A one-dimensional cluster A₃B₂ with contact forces

The real line holds three bosons A of mass 1 and two bosons B of mass 2. H = Σpᵢ²/2mᵢ + Σgᵢⱼδ(xᵢ − xⱼ) over ten pairs (ħ = 1), where g(AA) = −1, g(AB) = −1 and g(BB) = −1. Is A₃B₂ stable, and where is the bottom E of its spectrum?

Decimal bounds, including those on the margin of stability, are rounded outwards (lower ones down, upper ones up). Percentages come from the printed bounds.

A pair of reduced mass μ has the cusp exp(−κ|x|), with κ = −μg: κ(AA) = 1 × 1/2 = 1/2, κ(AB) = 1 × 2/3 = 2/3 and κ(BB) = 1 × 1 = 1. So A₂ is bound at −½ × 1/2 × 1 = −1/4, AB is bound at −½ × 2/3 × 1 = −1/3 and B₂ is bound at −½ × 1 × 1 = −1/2.

Hall–Post: the internal kinetic energy is the sum of the pairs' relative ones with weights (mᵢ + mⱼ)/7, and each weight divides that pair's energy. That gives E ≥ −3 × (1/4)/(2/7) − 6 × (1/3)/(3/7) − (1/2)/(4/7) = −49/6 ≥ −8.1667.

Barta: E is at least the least Hψ/ψ of any positive ψ. The product ψ of the ten cusps cancels every δ, and decays in each gap at the rate a = Σκ of the pairs spanning it. With vᵢ = −∂ᵢ ln ψ/mᵢ, the six orderings up to reflection have
ordering | a | v | Hψ/ψ = −Σ½mv² | probability, rounded to sum to 1
AAABB | 7/3, 11/3, 4, 3 | −7/3, −4/3, −1/3, 1/2, 3/2 | −49/18 − 8/9 − 1/18 − 1/4 − 9/4 = −37/6 | 0.1942
AABAB | 7/3, 11/3, 4, 3 | −7/3, −4/3, −1/6, 1, 3/2 | −49/18 − 8/9 − 1/36 − 1/2 − 9/4 = −115/18 | 0.1942
AABBA | 7/3, 11/3, 4, 7/3 | −7/3, −4/3, −1/6, 5/6, 7/3 | −49/18 − 8/9 − 1/36 − 25/36 − 49/18 = −127/18 | 0.2497
ABAAB | 7/3, 4, 4, 3 | −7/3, −5/6, 0, 1, 3/2 | −49/18 − 25/36 − 1/2 − 9/4 = −37/6 | 0.1781
ABABA | 7/3, 4, 4, 7/3 | −7/3, −5/6, 0, 5/6, 7/3 | −49/18 − 25/36 − 25/36 − 49/18 = −41/6 | 0.1145
BAAAB | 3, 4, 4, 3 | −3/2, −1, 0, 1, 3/2 | −9/4 − 1/2 − 1/2 − 9/4 = −11/2 | 0.0693
The least value, in AABBA, proves E ≥ −127/18 ≥ −7.0556. The probabilities go as 1/Πa, halved for ABABA and BAAAB with no separate mirror image, and averaging with their unrounded values gives E ≤ −12575/1946 ≤ −6.4619.

The v need not be a gradient. Squaring ∂ᵢ + mᵢvᵢ proves E ≥ −max Σ½mv² whenever the separation speeds of two neighbours, before and after their exchange, add up to at least −2g: 2 for AA, 2 for AB and 2 for BB. The optimum rounds to this, with v reversed and negated in mirror images.
ordering | v | Σ½mv²
AAABB | −2.38, −1.38, −0.38, 0.53, 1.53 | 6.4784
AABAB | −2.33, −1.33, −0.2, 0.89, 1.57 | 6.49985
AABBA | −2.27, −1.27, −0.15, 0.85, 2.17 | 6.48235
ABAAB | −2.27, −0.93, −0.06, 0.94, 1.61 | 6.47705
ABABA | −2.21, −0.88, 0, 0.88, 2.21 | 6.4329
BAAAB | −1.66, −1, 0, 1, 1.66 | 6.5112
In AABBA, for instance, AA has 2 × 1 = 2, AB has 1.12 + 0.88 = 2 with ABABA, BB has 2 × 1 = 2 and BA has 1.32 + 0.68 = 2 with AABAB. Hence E ≥ −6.5112.

For an upper bound, let the rate in a gap depend freely on the two groups that it separates: a = 2.3 for A–A₂B₂, 3.1 for B–A₃B, 3.6 for A₂–AB₂, 4 for AB–A₂B and 4.1 for B₂–A₃.
ordering | probability, rounded to sum to 1 | v | Σ½mv² | contacts Σga
AAABB | 0.1889 | −2.3, −1.3, −0.5, 0.5, 1.55 | 6.268 | −2.3 − 3.6 − 4.1 − 3.1 = −13.1
AABAB | 0.1936 | −2.3, −1.3, −0.2, 0.9, 1.55 | 6.338 | −2.3 − 3.6 − 4 − 3.1 = −13
AABBA | 0.2610 | −2.3, −1.3, −0.2, 0.85, 2.3 | 6.898 | −2.3 − 3.6 − 4 − 2.3 = −12.2
ABAAB | 0.1743 | −2.3, −0.85, 0, 0.9, 1.55 | 6.175 | −2.3 − 4 − 4 − 3.1 = −13.4
ABABA | 0.1175 | −2.3, −0.85, 0, 0.85, 2.3 | 6.735 | −2.3 − 4 − 4 − 2.3 = −12.6
BAAAB | 0.0647 | −1.55, −0.9, 0, 0.9, 1.55 | 5.615 | −3.1 − 4 − 4 − 3.1 = −14.2
The unrounded entries give E ≤ −6.4683, and sums of 3, 8 and 24 such functions, with identical particles told apart and then symmetrized, give −6.4719, −6.4737 and −6.4740 (2.1 s).

Against E ≤ −6.4740, relative gaps are 26% for Hall–Post, 9.0% for Barta and 0.086% for the unrounded v, whose bound is −6.4796 (30 ms). Uncertified, the optimum's multipliers (and the trial state) give probability 0.275 (0.268) to AABBA, 0.190 (0.191) to AABAB and 0.186 (0.189) to AAABB, the trial state's three likeliest orderings, while ⟨δ⟩ is 1.14 (1.13) for AA, 1.32 (1.32) for AB and 1.63 (1.64) for BB.

The same bound on the fragments gives thresholds of at least −3.4596 for A + A₂B₂, at least −2.9163 for B + A₃B, at least −1.7996 for A₂ + AB₂, at least −1.5557 for AB + A₂B and −3/2 for B₂ + A₃. So A₃B₂ is stable, by at least 3.0144, or about 47% of |E|.